Charge transfer with three strictly correlated electrons on 7 sites of a triangular lattice

A finite lattice model has three electrons, at most one per site. Along two unit vectors at 60°, the sites are A (0,0), B (1,0), C (3,0), D (4,1), E (5,1), F (3,2), G (4,2):

  A B   C
           D E
          F G

The Coulomb pair energy 120/r is rounded to w = 120, 69, 60, 45, 40, 35, 33, 28, 26, 23, 22 at squared distances r² = 1, 3, 4, 7, 9, 12, 13, 19, 21, 28, 31. For 0 ≤ x ≤ 0.9 the mean occupations are ρ = A 0.2, B x, C 0.9 − x, D 0.9 − x, E 0.5, F x, G 0.5. A plan is a mixture of configurations (lists of occupied sites) with these means, and V(x) is the least mean repulsion of any plan.

The pair energies are
    B  C  D   E   F   G
A 120 40 26  22  28  23
B     60 33  26  35  28
C        69  45  60  45
D           120 120 120
E                69 120
F                   120

Lower bounds. For a potential u on the sites, let c be the least of repulsion minus summed u over the 35 configurations. Averaging over a plan gives V(x) ≥ c + Σ u_i ρ_i(x), a line of slope u_B + u_F − u_C − u_D. Each u below is optimal at the stated x, and a configuration that attains c is in brackets.
1. At x = 0, u = (0, 11, 66, 127, 99, 67, 99) has c = 135 − 193 = −58 (ACD) and Σuρ = 272.7 − 115x, so V ≥ 214.7 − 115x.
2. At x = 0.9, u = (51, 63, 0, 61, 51, 63, 104) has c = 171 − 218 = −47 (ABG) and Σuρ = 142.6 + 65x, so V ≥ 95.6 + 65x.
3. Lines 1 and 2 cross at x ≈ 0.66, where u = (0, 12, 54, 115, 59, 117, 112) has c = 108 − 166 = −58 (ACG) and Σuρ = 237.6 − 40x, so V ≥ 179.6 − 40x.
4. Lines 1 and 3 cross at x ≈ 0.47, where u = (0, 12, 56, 117, 88, 68, 90) has c = 135 − 173 = −38 (ACD) and Σuρ = 244.7 − 93x, so V ≥ 206.7 − 93x.
5. Lines 1 and 4 cross at x ≈ 0.36, where u = (0, 12, 65, 126, 97, 68, 99) has c = 135 − 191 = −56 (ACD) and Σuρ = 269.9 − 111x, so V ≥ 213.9 − 111x.
6. Lines 3 and 4 cross at x ≈ 0.51, where u = (0, 12, 56, 117, 102, 117, 153) has c = 108 − 209 = −101 (ACG) and Σuρ = 283.2 − 44x, so V ≥ 182.2 − 44x.
7. Lines 1 and 5 cross at x = 0.2, where u = (0, 11, 65, 126, 98, 67, 99) has c = 135 − 191 = −56 (ACD) and Σuρ = 270.4 − 113x, so V ≥ 214.4 − 113x.

Upper bounds. At both ends, and wherever the highest line changes, a plan attains it:
x = 0: 0.5 CDG + 0.3 CDE + 0.1 ACE + 0.1 ADE costs 0.5·234 + 0.3·234 + 0.1·107 + 0.1·168 = 214.7.
Lines 1 and 7, x = 0.3/2 = 0.15: 0.5 CDG + 0.15 BDE + 0.15 CEF + 0.1 ACE + 0.1 ADE costs 0.5·234 + 0.15·179 + 0.15·174 + 0.1·107 + 0.1·168 = 197.45.
Lines 7 and 5, x = 0.5/2 = 0.25: 0.3 CDG + 0.25 BDE + 0.25 CEF + 0.1 ACG + 0.1 ADG costs 0.3·234 + 0.25·179 + 0.25·174 + 0.1·108 + 0.1·169 = 186.15.
Lines 5 and 4, x = 7.2/18 = 0.4: 0.4 CEF + 0.3 BDG + 0.1 ACG + 0.1 ADG + 0.1 BDE costs 0.4·174 + 0.3·181 + 0.1·108 + 0.1·169 + 0.1·179 = 169.5.
Lines 4 and 6, x = 24.5/49 = 0.5: 0.3 BDG + 0.3 CEF + 0.2 BEF + 0.1 ACG + 0.1 ADG costs 0.3·181 + 0.3·174 + 0.2·130 + 0.1·108 + 0.1·169 = 160.2.
Lines 6 and 3, x = 2.6/4 = 0.65: 0.5 BEF + 0.15 BDG + 0.15 CFG + 0.1 ACG + 0.1 ADG costs 0.5·130 + 0.15·181 + 0.15·225 + 0.1·108 + 0.1·169 = 153.6.
Lines 3 and 2, x = 84/105 = 0.8: 0.5 BEF + 0.3 BFG + 0.1 ACG + 0.1 ADG costs 0.5·130 + 0.3·183 + 0.1·108 + 0.1·169 = 147.6.
x = 0.9: 0.5 BEF + 0.3 BFG + 0.1 ABG + 0.1 AFG costs 0.5·130 + 0.3·183 + 0.1·171 + 0.1·171 = 154.1.
Mixing neighbouring plans attains it in between, so V is exact throughout. Its greatest sag below its end-to-end chord is 20.83, and relative to that the largest gap was 70% with 2 lines, 11% with 3, 3.1% with 4, 2.7% with 5 and 0.48% with 6.

At a kink two potentials are optimal, so their difference stops a combination of counts n from fluctuating:
x | slope | in every optimal plan
0.15 | −115 → −113 | n(CDE) = 2
0.25 | −113 → −111 | n(BF) − n(E) = 0
0.4 | −111 → −93 | n(ABF) = 1
0.5 | −93 → −44 | 9n(G) + 7n(F) + 2n(E) = 9, and also n(FG) = 1
0.65 | −44 → −40 | 43n(E) + 41n(G) + 2n(CD) = 43, and also n(CDE) = 1
0.8 | −40 → 65 | 105n(AB) + 46n(EG) = 151
For any bias b between −40 and 65, V(x) − bx is least at x = 0.8.